5 spin-polarized fermions with Coulomb and linear forces in 3D

In the 3D continuum (ħ = 1), 5 spin-polarized fermions have H = Σ pᵢ²/2 + Σ (−1/rᵢⱼ + 5rᵢⱼ), with 10 pairs. Bound the lowest energy E at zero total momentum.

Final and intermediate bounds are rounded outwards (lower ones down, upper ones up), with their coefficients rounded in the safe direction. Gaps come from the printed numbers.

1. Hall and Post's identity. At zero total momentum Σ pᵢ² = Σ (pᵢ − pⱼ)²/5, so H is 2/5 of a sum over pairs of h = −∇² − 5/(2r) + 25r/2. All 10 pairs are odd in r.

2. A Coulomb envelope. Positive powers of r are convex in 1/r, so they lie above their tangents, and −∇² − g/r ≥ −g²/(2ℓ + 2)² at angular momentum ℓ.
Touching at r = 0.8, h ≥ −∇² + 20 − 10.5/r ≥ 20 − 10.5²/16 ≥ 13.109 for odd pairs.
So E ≥ 4·13.109 ≥ 52.43.

3. Local energies. If φu > 0 and Q = r(h − ε)(φu)/φ ≥ 0, then h ≥ ε at that angular momentum, by Barta's inequality. The polynomial u is the series solution of Q = 0, cut off and rounded down.
Odd pairs are lowest at ℓ = 1.
ε = 13.8, φ = r·exp(−3.3r): Q = −ru″ − (4 − 6.6r)u′ + (10.7 − 24.69r + 12.5r²)u.
Then u = 1 + 2.67r gives Q ≥ 0.02 + 21.50r − 53.43r² + 33.37r³ ≥ 0, as 53.43² ≤ 4·21.50·33.37.
ε = 14.3, φ = r·exp(−4.1r): Q = −ru″ − (4 − 8.2r)u′ + (13.9 − 31.11r + 12.5r²)u.
Then u = 1 + 3.47r + 4.55r² gives Q ≥ 0.02 + 0.077r + 42.41r² − 98.18r³ + 56.87r⁴ ≥ 0, as 98.18² ≤ 4·42.41·56.87.
ε = 14.70, φ = r·exp(−5.3r): Q = −ru″ − (4 − 10.6r)u′ + (18.7 − 42.79r + 12.5r²)u.
Then u = 1 + 4.67r + 9.40r² + 10.4r³ + 6.47r⁴ gives Q ≥ 0.02 + 0.041r + 0.5307r² + 0.189r³ + 67.80r⁴ − 146.9r⁵ + 80.87r⁶ ≥ 0, as 146.9² ≤ 4·67.80·80.87.
ε = 14.89, φ = r·exp(−6.3r): Q = −ru″ − (4 − 12.6r)u′ + (22.7 − 54.58r + 12.5r²)u.
Then u = 1 + 5.675r + 14.57r² + 22.25r³ + 22.20r⁴ + 14.76r⁵ + 6.136r⁶ gives Q ≥ 0.0475r + 0.1615r² + 0.2319r³ + 0.14r⁴ + 0.037r⁵ + 75.068r⁶ − 150.41r⁷ + 76.7r⁸ ≥ 0, as 150.41² ≤ 4·75.068·76.7.
The first polynomial gives E ≥ 4·13.8 = 55.2, and the last E ≥ 4·14.89 = 59.56.

4. A trial state. Fill the unit oscillator's orbitals, labelled by Cartesian quanta: (0,0,0) (1,0,0) (0,1,0) (0,0,1) (2,0,0) for all spins parallel. The pair distribution follows from the form factors ⟨a|e^(ik·r)|b⟩, quoted without e^(−x/2), where x = k²/2. Each mode contributes the Laguerre polynomial Lₙ(y) on the diagonal, and the squared modulus (m!/n!)y^(n−m)[Lₘ^(n−m)(y)]² between m < n quanta, with y half the square of that component of k. The squared form factors between different orbitals average to x/3 for (0,0,0)(1,0,0), (0,0,0)(0,1,0), (0,0,0)(0,0,1); x²/10 for (0,0,0)(2,0,0); x²/15 for (1,0,0)(0,1,0), (1,0,0)(0,0,1), (0,1,0)(0,0,1); 2x/3 − 0.4x² + x³/14 for (1,0,0)(2,0,0); x³/70 for (0,1,0)(2,0,0), (0,0,1)(2,0,0).
Averaged over directions, the square of the diagonal form factors' sum is 25 − 50x/3 + 62x²/15 − 17x³/35 + x⁴/36.
Exchange removes the sum of all squared moduli, 5 + 1.4x² − 3x³/35 + x⁴/36.
Halving the rest, Σ⟨e^(ik·rᵢⱼ)⟩ = (10 − 25x/3 + 41x²/30 − x³/5)e^(−x). By Fourier transformation, xʲe^(−x) adds to ⟨rˢ⟩ the Gaussian's value times (−s/2)(1 − s/2)…(j − 1 − s/2).
In Σ⟨1/rᵢⱼ⟩ the powers of x count as 1, 1/2, 3/4, 15/8 times √(2/π), which gives (10 − 25/6 + 1.025 − 3/8)·√(2/π) ≥ 5.1729.
In Σ⟨rᵢⱼ⟩ the powers of x count as 1, −1/2, −1/4, −3/8 times 2√(2/π), which gives (10 + 25/6 − 41/120 + 0.075)·2√(2/π) ≤ 22.182.
No particle can lose a quantum, so the centre of mass is in its ground state, and the relative motion has the oscillator energy 5 + 6 = 11, half of it kinetic.

5. The upper bound. Stretching that state by t gives ⟨H⟩ ≤ 11/(2t²) − 5.1729/t + 110.91t. At t = 0.43, E ≤ 65.41.

Result: 59.56 ≤ E ≤ 65.41. Relative to the trial state's kinetic energy, (11/2)/0.43² ≈ 29.7, the gaps are 43.7% (Coulomb envelope), 34.4% (first polynomial) and 19.7% (last polynomial). The pair's numerical solution, which guided each ε, would give 59.94 (uncertified).

Second case. 5 spin-polarized fermions have H = Σ pᵢ²/2 + Σ (−1/rᵢⱼ + 12rᵢⱼ), with 10 pairs.

1. Hall and Post's identity. At zero total momentum Σ pᵢ² = Σ (pᵢ − pⱼ)²/5, so H is 2/5 of a sum over pairs of h = −∇² − 5/(2r) + 30r. All 10 pairs are odd in r.

2. A Coulomb envelope.
Touching at r = 0.6, h ≥ −∇² + 36 − 13.3/r ≥ 36 − 13.3²/16 ≥ 24.944 for odd pairs.
So E ≥ 4·24.944 ≥ 99.77.

3. Local energies.
Odd pairs are lowest at ℓ = 1.
ε = 25.7, φ = r·exp(−4.1r): Q = −ru″ − (4 − 8.2r)u′ + (13.9 − 42.51r + 30r²)u.
Then u = 1 + 3.4r gives Q ≥ 0.3 + 32.6r − 115r² + 102r³ ≥ 0, as 115² ≤ 4·32.6·102.
ε = 26.8, φ = r·exp(−5.2r): Q = −ru″ − (4 − 10.4r)u′ + (18.3 − 53.84r + 30r²)u.
Then u = 1 + 4.5r + 7.5r² gives Q ≥ 0.3 + 0.31r + 80.9r² − 269r³ + 225r⁴ ≥ 0, as 269² ≤ 4·80.9·225.
ε = 27.5, φ = r·exp(−6.1r): Q = −ru″ − (4 − 12.2r)u′ + (21.9 − 64.71r + 30r²)u.
Then u = 1 + 5.475r + 12.19r² + 13.33r³ gives Q ≥ 0.0875r + 0.16975r² + 155.24r³ − 496.89r⁴ + 399.9r⁵ ≥ 0, as 496.89² ≤ 4·155.24·399.9.
ε = 27.8, φ = r·exp(−7.1r): Q = −ru″ − (4 − 14.2r)u′ + (25.9 − 78.21r + 30r²)u.
Then u = 1 + 6.47r + 18.1r² + 28.1r³ + 25.1r⁴ gives Q ≥ 0.02 + 0.237r + 1.011r² + 0.549r³ + 421.0r⁴ − 1121r⁵ + 753r⁶ ≥ 0, as 1121² ≤ 4·421.0·753.
The first polynomial gives E ≥ 4·25.7 = 102.8, and the last E ≥ 4·27.8 = 111.2.

4. A trial state. As in the last case.

5. The upper bound. Stretching that state by t gives ⟨H⟩ ≤ 11/(2t²) − 5.1729/t + 266.19t. At t = 0.327, E ≤ 122.67.

Result: 111.2 ≤ E ≤ 122.67. Relative to the trial state's kinetic energy, (11/2)/0.327² ≈ 51.4, the gaps are 44.6% (Coulomb envelope), 38.7% (first polynomial) and 22.3% (last polynomial). The pair's numerical solution would give 113.32 (uncertified).